Testing a local energy checked on a grid for a three-term power-law potential in four dimensions

(a) A particle in four dimensions has H = −∇² + V with V = 4r⁴ + 2r² + 8/r² (ħ²/2m = 1). E₀ is its lowest energy. The ground state has no node, so work among radial states. Here ∇²ψ = ψ″ + 3ψ′/r, with weight r³. Let C be the least value of Hξ/ξ at r = 1, 2 and 3, where ξ > 0 has −ξ′/ξ = 7r − 6. Prove or refute the claim E₀ ≥ C.
(b) As in (a), with V = 4r⁴ + 4r² + 8/r².
(c) As in (a), with V = 4r⁴ + 9r² + 8/r² and −ξ′/ξ = 8r − 7.

Bounds are rounded outwards (lower ones down, upper ones up). Gaps and percentages come from the rounded numbers as printed.

(a) The local energy is 4r⁴ + 2r² + 8/r² + (28 − 18/r) − (49r² − 84r + 36) = 4r⁴ − 47r² + 84r − 8 − 18/r + 8/r², with the values
  r = 1: 4 − 47 + 84 − 8 − 18 + 8 = 23
  r = 2: 64 − 188 + 168 − 8 − 9 + 2 = 29
  r = 3: 324 − 423 + 252 − 8 − 6 + 8/9 = 1259/9
so C = 23. But at r = 1/2 it is 1/4 − 47/4 + 42 − 8 − 36 + 32 = 37/2, which is lower, so Barta's inequality with ξ does not give C.

The state ψ = r² e^(−ar²/2) has ⟨rⁿ⁺²⟩/⟨rⁿ⟩ = (n + 8)/(2a), and kinetic energy 4a/3. So ⟨H⟩ = 4a/3 + 80/a² + 8/a + 8a/3, which has a minimum near a = 3.61, and a = 7/2 gives E₀ ≤ 14/3 + 320/49 + 16/7 + 28/3 = 1118/49 < 22.82. That is less than C, so the claim is false.

A valid lower bound. For real W(r), integrating ‖ψ′ + Wψ‖² by parts gives H = A†A + U, with A = d/dr + W and U = V + div W − W², where div W = W′ + 3W/r (it is enough to treat ψ that vanish near r = 0). As A†A ≥ 0, E₀ ≥ inf U, and a number lies under U if the difference can be written with no negative term. With W = ar², U = (4 − a²)r⁴ + 2r² + 5ar + 8/r², and inf U is largest near a = 2.00. For W = 2r²,
  div W = 10r and W² = 4r⁴
  U = 2r² + 10r + 8/r²
  r²(U − 159/8) = 2r⁴ + 10r³ − 159r²/8 + 8 = r(r − 1)²(2r + 14) + (49/8)(r − 8/7)² ≥ 0
so E₀ ≥ 159/8 > 19.87.

So 19.87 ≤ E₀ ≤ 22.82, a gap of 34% of the zero-point energy (8.77). Numerically (uncertified) E₀ ≈ 22.691. On the same scale the lower bound misses it by 32%, and the upper by 1.5%. C = 23 lies above the numerical E₀ by 3.5% of that scale.

(b) The local energy is 4r⁴ + 4r² + 8/r² + (28 − 18/r) − (49r² − 84r + 36) = 4r⁴ − 45r² + 84r − 8 − 18/r + 8/r², with the values
  r = 1: 4 − 45 + 84 − 8 − 18 + 8 = 25
  r = 2: 64 − 180 + 168 − 8 − 9 + 2 = 37
  r = 3: 324 − 405 + 252 − 8 − 6 + 8/9 = 1421/9
so C = 25. But at r = 1/2 it is 1/4 − 45/4 + 42 − 8 − 36 + 32 = 19, which is lower, so Barta's inequality with ξ does not give C.

The state ψ = r² e^(−ar²/2) has ⟨rⁿ⁺²⟩/⟨rⁿ⟩ = (n + 8)/(2a), and kinetic energy 4a/3. So ⟨H⟩ = 4a/3 + 80/a² + 16/a + 8a/3, which has a minimum near a = 3.81, and a = 15/4 gives E₀ ≤ 5 + 256/45 + 64/15 + 10 = 1123/45 < 24.956. That is less than C, so the claim is false.

A valid lower bound. With W = br + a, U = 4r⁴ + (4 − b²)r² − 2abr + 4b − a² + 3a/r + 8/r², and inf U is largest near a = −4.73 and b = 6.44. For W = 13r/2 − 24/5,
  div W = 26 − 72/(5r) and W² = 169r²/4 − 312r/5 + 576/25
  U = 4r⁴ − 153r²/4 + 312r/5 + 74/25 − 72/(5r) + 8/r²
  r²(U − 391/16) = 4r⁶ − 153r⁴/4 + 312r³/5 − 8591r²/400 − 72r/5 + 8 = (r − 3/4)²[(r − 11/8)²(4r² + 17r + 107/16) + (r − 79/80)² + 897/25600] + (1/4)(r − 9/8)² + 63r/3200 + 43/12800 ≥ 0
so E₀ ≥ 391/16 > 24.437.

So 24.437 ≤ E₀ ≤ 24.956, a gap of 5.7% of the zero-point energy (9.17). Numerically (uncertified) E₀ ≈ 24.8690. On the same scale the lower bound misses it by 4.7%, and the upper by 0.95%. C = 25 lies above the numerical E₀ by 1.4% of that scale.

(c) The local energy is 4r⁴ + 9r² + 8/r² + (32 − 21/r) − (64r² − 112r + 49) = 4r⁴ − 55r² + 112r − 17 − 21/r + 8/r², with the values
  r = 1: 4 − 55 + 112 − 17 − 21 + 8 = 31
  r = 2: 64 − 220 + 224 − 17 − 21/2 + 2 = 85/2
  r = 3: 324 − 495 + 336 − 17 − 7 + 8/9 = 1277/9
so C = 31. But at r = 1/2 it is 1/4 − 55/4 + 56 − 17 − 42 + 32 = 31/2, which is lower, so Barta's inequality with ξ does not give C.

The state ψ = r² e^(−ar²/2) has ⟨rⁿ⁺²⟩/⟨rⁿ⟩ = (n + 8)/(2a), and kinetic energy 4a/3. So ⟨H⟩ = 4a/3 + 80/a² + 36/a + 8a/3, which has a minimum near a = 4.28, and a = 4 gives E₀ ≤ 16/3 + 5 + 9 + 32/3 = 30. That is less than C, so the claim is false.

A valid lower bound. With W = br + a, U = 4r⁴ + (9 − b²)r² − 2abr + 4b − a² + 3a/r + 8/r², and inf U is largest near a = −4.61 and b = 6.89. For W = 83r/12 − 14/3,
  div W = 83/3 − 14/r and W² = 6889r²/144 − 581r/9 + 196/9
  U = 4r⁴ − 5593r²/144 + 581r/9 + 53/9 − 14/r + 8/r²
  r²(U − 1171/40) = 4r⁶ − 5593r⁴/144 + 581r³/9 − 8419r²/360 − 14r + 8 = (r − 3/4)²[r(r − 4/3)²(4r + 50/3) + (392/81)(r − 12/7)² + 2r²/5] + 23r⁴/6480 + r³/360 ≥ 0
so E₀ ≥ 1171/40 > 29.27.

So 29.27 ≤ E₀ ≤ 30.00, a gap of 7.2% of the zero-point energy (10.2). Numerically (uncertified) E₀ ≈ 29.851. On the same scale the lower bound misses it by 5.7%, and the upper by 1.5%. C = 31 lies above the numerical E₀ by 11% of that scale.